The ground-state spin of Fe₈ as a sulfide-bridged trigonal prism with both ends capped

Sites 1, 2, 5, 8 are Fe²⁺ (s = 2); sites 3, 4, 6, 7 are Fe³⁺ (s = 5/2). H = Σ J Sᵢ·Sⱼ over 15 bonds (model values, cm⁻¹):
J = 300 on 3–4, 6–7
J = 200 on 1–3, 1–4, 2–3, 2–4, 5–6, 5–7, 6–8, 7–8
J = 150 on 3–6, 4–7
J = 100 on 1–2, 5–8
J = 50 on 2–5
Without diagonalizing, which total spin from 0 to 18 has the least energy E(S)? M is the total Sᶻ.

Bounds, including those in the coupled state's steps, are rounded outwards (lower ones down, upper ones up). Differences and the percentage come from the printed bounds.

Lieb–Mattis fails on the loop 1–2–3–1, with its 3 antiferromagnetic bonds. A best collinear state turns 2, 4, 6, 8 down and frustrates 1–3, 2–4, 5–7, 6–8, for an energy −14625 + 2×4000 = −6625 and |M| = 0.

S(A) sums the spins on the sites A, and a ⊗ b → c gives the sizes of two spins and of their sum. In a coupled state Sᵢ acts as gᵢS(A) (projection theorem), with g = 1 at first. Joining A to B adds the energy K times the product S(A)·S(B), where K = Σ J gᵢgⱼ over the bonds between them:
  Align S(3,8) to 9/2: g = 4/9 for s = 2 and 5/9 for s = 5/2.
  Align S(4,5) to 9/2: g = 4/9 for s = 2 and 5/9 for s = 5/2.
  S₁ with S(3,8), 2 ⊗ 9/2 → 5/2: product (8.75 − 6 − 24.75)/2 = −11, K = 200×(5/9) = 1000/9, energy −11000/9; g scales by (6 − 11)/8.75 = −4/7 and 11/7.
  S(1,3,8) with S₇, 5/2 ⊗ 5/2 → 5: product (30 − 8.75 − 8.75)/2 = 6.25, K = 200×(44/63) = 8800/63, energy 55000/63; g scales by 1/2 and 1/2.
  S(1,3,7,8) with S₆, 5 ⊗ 5/2 → 5/2: product (8.75 − 30 − 8.75)/2 = −15, K = 150×(55/126) + 300×(1/2) + 200×(22/63) = 17975/63, energy −89875/21; g scales by (30 − 15)/8.75 = 12/7 and −5/7.
  S₂ with S(4,5), 2 ⊗ 9/2 → 5/2: product (8.75 − 6 − 24.75)/2 = −11, K = 200×(5/9) + 50×(4/9) = 400/3, energy −4400/3; g scales by (6 − 11)/8.75 = −4/7 and 11/7.
  S(1,3,6,7,8) with S(2,4,5), 5/2 ⊗ 5/2 → 0: product (0 − 8.75 − 8.75)/2 = −8.75, K > 226.94, energy < −1985.7.
So min E ≤ −11000/9 + 55000/63 − 89875/21 − 4400/3 − 1985.7 < −8081.3, with S = 0. A matrix-product state certifies E(0) ≤ −8662.6. Any sector with a lower bound above that is out.

Split H − 700M into solvable pieces, whose minima add up to a lower bound. M′ is a piece's own M:
  −100 S₁·S₂ is least at 2 ⊗ 2 → 4: 100×(−4) = −400; likewise S₅·S₈
  50 S₂·S₅ − 100M′ is least at 2 ⊗ 2 → 1: 50×(−5) − 100×1 = −350
  50 S₃·S₆ is least at 5/2 ⊗ 5/2 → 0: 50×(−8.75) = −437.5; likewise S₄·S₇
  100 S(1,2,3,4)² − 600M′ is least at spin 2: 100×6 − 600×2 = −600; likewise S(5,6,7,8)²
  100 S(3,7)·S(4,6) − 100M′ is least at 5 ⊗ 5 → 0: 100×(−30) − 100×0 = −3000
Bonds in several pieces get their full J: 200 − 100 = 100 on 1–2; 200 + 100 = 300 on 3–4; 100 + 50 = 150 on 3–6 (and bonds equivalent by symmetry). The pieces' fields total 600 on 1, 8; 600 + 100 = 700 on 2…7. The field missing on single spins costs at most 2×100×2 = 400. Subtract the squares' s(s+1) terms, 5900. The sum is −2×400 − 350 − 2×437.5 − 2×600 − 3000 − 400 − 5900 = −12525, so at M = S, E(S) ≥ −12525 + 700S. That reaches −8662.6 at S ≈ 5.52, and excludes S ≥ 6.

A moment bound minimizes ⟨H⟩ requiring only ⟨O†O⟩ ≥ 0 for spin polynomials O of a given degree (at degree 3, scalars and vectors on connected sites), and that S² acts as S(S+1) in the moments used. Optimality adds two facts about a sector's lowest state: ⟨[H, Sᵢ·Sⱼ×Sₖ]⟩ = 0, and ⟨[O, [H, O]]⟩ ≥ 0 for O = Σ c Sᵢ·Sⱼ. Certified bounds on E(S) (costs are for S = 0), with a dash where one wasn't run:
S | multiplets | degree 1 (11 moments, <0.1 s) ≥ | degree 2 (135, 0.1 s) ≥ | + optimality (135, 0.3 s) ≥ | + degree 3 (796, 5 s) ≥ | trial ≤
0 | 1650 | −10175.1 | −8852.2 | −8785.8 | −8665.5 | −8662.6
1 | 4735 | −10108.0 | −8796.8 | −8732.3 | −8608.6 | −8596.4
2 | 7221 | −9972.9 | −8675.6 | −8613.6 | – | –
3 | 8844 | −9767.4 | −8482.9 | – | – | –
4 | 9500 | −9487.2 | −8208.2 | – | – | –
5 | 9250 | −9125.9 | −7837.1 | – | – | –
The spins not listed are already excluded.

Degree 1 removes none; degree 2 removes S = 3, 4 and 5; optimality removes S = 2; degree 3 removes S = 1. E(0) is enclosed to 2.9 cm⁻¹ (0.033% of 8662.6). So the ground state has S = 0, as the collinear state suggests. The lowest level of another spin lies between −8613.6 + 8662.6 = 49 and −8596.4 + 8665.5 = 69.1 cm⁻¹ higher.

Uncertified, symmetrized ⟨Sᵢ·Sⱼ⟩ at S = 0 in the last relaxation (trial state in brackets), for one bond of each symmetry class: 3.88 (3.89) on 1–2, −3.33 (−3.33) on 1–3, −3.23 (−3.24) on 2–3, −4.71 (−4.71) on 2–5, −3.24 (−3.22) on 3–4, −6.70 (−6.72) on 3–6.